Bounds on the magnetization of the ionic Hubbard model on a chain with triangles, four-rings and four sites per cell at n = 1

Spin-½ electrons move on an infinite one-dimensional lattice with sites A, B, C and D in each cell. Each cell's bonds, with the far end's cell offset in brackets, are of four types:
  α: A–C, C–D
  β: A–D
  γ: B–C
  δ: B–C(1), C–B(1)
Coordination numbers are 2 for A and D, 3 for B, and 5 for C.

  H = −Σ_bonds t T_ij + Σ_sites [U d_i + ε n_i],

with T_ij = Σ_σ (c†_iσ c_jσ + h.c.), n_i = n_i↑ + n_i↓ and d_i = n_i↑ n_i↓. Here t = 1 and U = 10; ε = −3 on A and D; ε = 3 on B and C. There is n = 1 electron per site. Let m be twice the total Sᶻ per site, and e(m) the lowest energy per site at that m. How large can m be in a ground state, with and without a field term −b m?

Bounds are rounded outwards (lower ones down, upper ones up), the lines' intercepts down and trial values Φ up; a tiny safety margin can shift even round values. Percentages come from the printed numbers, and the percentage of saturation is rounded up.

Lower bounds come from Anderson's argument. In a symmetry-averaged state equivalent terms have equal means, so one cell of H − μ Σ n_i − 2bSᶻ has the same mean as any cluster operator h with the same total coefficient for each type of term. That mean is at least the lowest level of h over all particle numbers, or the sum of these if several clusters share h. The equivalent sites are A ~ D. The coefficients are optimized on the sites A0 B0 C0 D0 (I) and A0 C0 D0 B1 (II), and then on B0 C0 A1 B1 C1 D1 B2 C2, there with T_ij and S_i·S_j allowed on further pairs (S_i the spin at i), in 13 s a point. Sites are named by position, so B1 is site B of cell 1. Upper bounds are from matrix-product states of bond dimension up to 56. The gap between the two is given relative to the energy 0.382 that the lowest trial state gains over uncorrelated sites, filled at random so as to minimize just the on-site terms. These have energy 0.

At m = 1/4, with sites numbered from 1 as listed, the coefficients on four sites, at μ = 3.368 and b = 0.086, round to
  h on I = −0.667(T_13 + T_34)/2 − 0.333 T_14 − T_23 + 6.667(d_1 + d_4)/2 + 3.333 d_2 + 3.333 d_3 − 4.245(n_1 + n_4)/2 − 0.123 n_2 − 0.123 n_3 − 0.115(Sᶻ_1 + Sᶻ_4)/2 − 0.057 Sᶻ_2 − 0.057 Sᶻ_3.
  h on II = −1.333(T_12 + T_23)/2 − 0.667 T_13 − 2 T_24 + 13.333(d_1 + d_3)/2 + 6.667 d_4 + 6.667 d_2 − 8.491(n_1 + n_3)/2 − 0.245 n_4 − 0.245 n_2 − 0.229(Sᶻ_1 + Sᶻ_3)/2 − 0.115 Sᶻ_4 − 0.115 Sᶻ_2.
With 0, 1, 2, … electrons the lowest levels are about 0.00, −2.59, −4.59, −5.621, −5.623, −4.66, −3.10, 0.08, 4.35 on I; 0.00, −5.19, −9.19, −11.243, −11.245, −9.31, −6.19, 0.16, 8.70 on II. The proved minima give e ≥ [−5.6231 − 11.2448 + 3.368 × 4 + 0.086]/4 ≥ −0.828.

At m = 5/6, the coefficients on four sites, at μ = 5.886 and b = 1.612, round to
  h on I = −0.667(T_13 + T_34)/2 − 0.333 T_14 − T_23 + 6.667(d_1 + d_4)/2 + 3.333 d_2 + 3.333 d_3 − 5.924(n_1 + n_4)/2 − 0.962 n_2 − 0.962 n_3 − 2.15(Sᶻ_1 + Sᶻ_4)/2 − 1.075 Sᶻ_2 − 1.075 Sᶻ_3.
  h on II = −1.333(T_12 + T_23)/2 − 0.667 T_13 − 2 T_24 + 13.333(d_1 + d_3)/2 + 6.667 d_4 + 6.667 d_2 − 11.848(n_1 + n_3)/2 − 1.924 n_4 − 1.924 n_2 − 4.298(Sᶻ_1 + Sᶻ_3)/2 − 2.149 Sᶻ_4 − 2.149 Sᶻ_2.
The levels are about 0.00, −3.94, −7.11, −9.53, −9.998, −9.53, −8.29, −6.31, −2.36 on I; 0.00, −7.88, −14.22, −19.06, −19.994, −19.06, −16.58, −12.61, −4.73 on II. The proved minima give e ≥ [−9.9981 − 19.9941 + 5.886 × 4 + 1.612 × 10/3]/4 ≥ −0.269.

The table's other lower bounds, including all those on 8 sites, come from separate certificates that are not shown. Unless stated otherwise, what follows uses the better lower bound in each row. Full polarization is m = 1. Each certificate holds at every m, as a line of slope b below e(m).
m | lower bound, 4 sites | lower bound, 8 sites | upper bound | gap | the better bound's line
0 | −0.849 | −0.420 | −0.379 | 11% | −0.42
1/4 | −0.828 | −0.420 | −0.380 | 10% | −0.42
1/2 | −0.806 | −0.417 | −0.382 | 9.2% | −0.472 + 0.11m
2/3 | −0.538 | −0.304 | −0.269 | 9.2% | −0.81 + 0.758m
3/4 | −0.404 | −0.240 | −0.209 | 8.1% | −0.832 + 0.789m
5/6 | −0.269 | −0.170 | −0.145 | 6.5% | −1.019 + 1.018m
The fully polarized state is a single product state, with e(1) = 0 exactly.

Without a field, no line may lie above a trial energy at the ground state's m. Here the state with m = 1/2 reaches −0.382, so m ≤ (−0.382 + 0.810)/0.758 ≤ 0.57. That is 57% of saturation at most. By convexity and spin reversal e(0) is the minimum, so full polarization costs at least 0.000 + 0.382 = 0.382 and at most 0.000 + 0.420 = 0.42 per site. To beat the state with m = 5/6, saturation needs b ≥ (0.000 + 0.145)/(1/6) ≥ 0.870.

In a field, m minimizes e − bm. A line a + sm and a trial value Φ of e − bm then require a + (s − b)m ≤ Φ.
  At b = 0.2 the state with m = 1/2 reaches −0.482, so m ≥ (−0.482 + 0.420)/(0 − 0.2) ≥ 0.31 and m ≤ (−0.482 + 0.810)/(0.758 − 0.2) ≤ 0.59.
  At b = 0.4 the state with m = 1/2 reaches −0.582, so m ≥ (−0.582 + 0.420)/(0 − 0.4) ≥ 0.40 and m ≤ (−0.582 + 0.810)/(0.758 − 0.4) ≤ 0.64.
  At b = 0.6 the state with m = 1/2 reaches −0.682, so m ≥ (−0.682 + 0.420)/(0 − 0.6) ≥ 0.43 and m ≤ (−0.682 + 0.832)/(0.789 − 0.6) ≤ 0.80.
  At b = 0.8 the state with m = 5/6 reaches −0.811, so m ≥ (−0.811 + 0.472)/(0.11 − 0.8) ≥ 0.49 and m ≤ (−0.811 + 1.019)/(1.018 − 0.8) ≤ 0.96.

Convexity also brackets the field that holds a given m between chords (lower limits under 0.01 are left out):
  m = 1/4: b ≤ (−0.382 + 0.420)/0.25 ≤ 0.16
  m = 1/2: b ≤ (−0.145 + 0.417)/(1/3) ≤ 0.82
  m = 2/3: b ≥ (−0.304 + 0.382)/(1/6) ≥ 0.46 and b ≤ (0.000 + 0.304)/(1/3) ≤ 0.92
  m = 3/4: b ≥ (−0.240 + 0.382)/0.25 ≥ 0.56 and b ≤ (0.000 + 0.240)/0.25 ≤ 0.96
  m = 5/6: b ≥ (−0.170 + 0.382)/(1/3) ≥ 0.63 and b ≤ (0.000 + 0.170)/(1/6) ≤ 1.02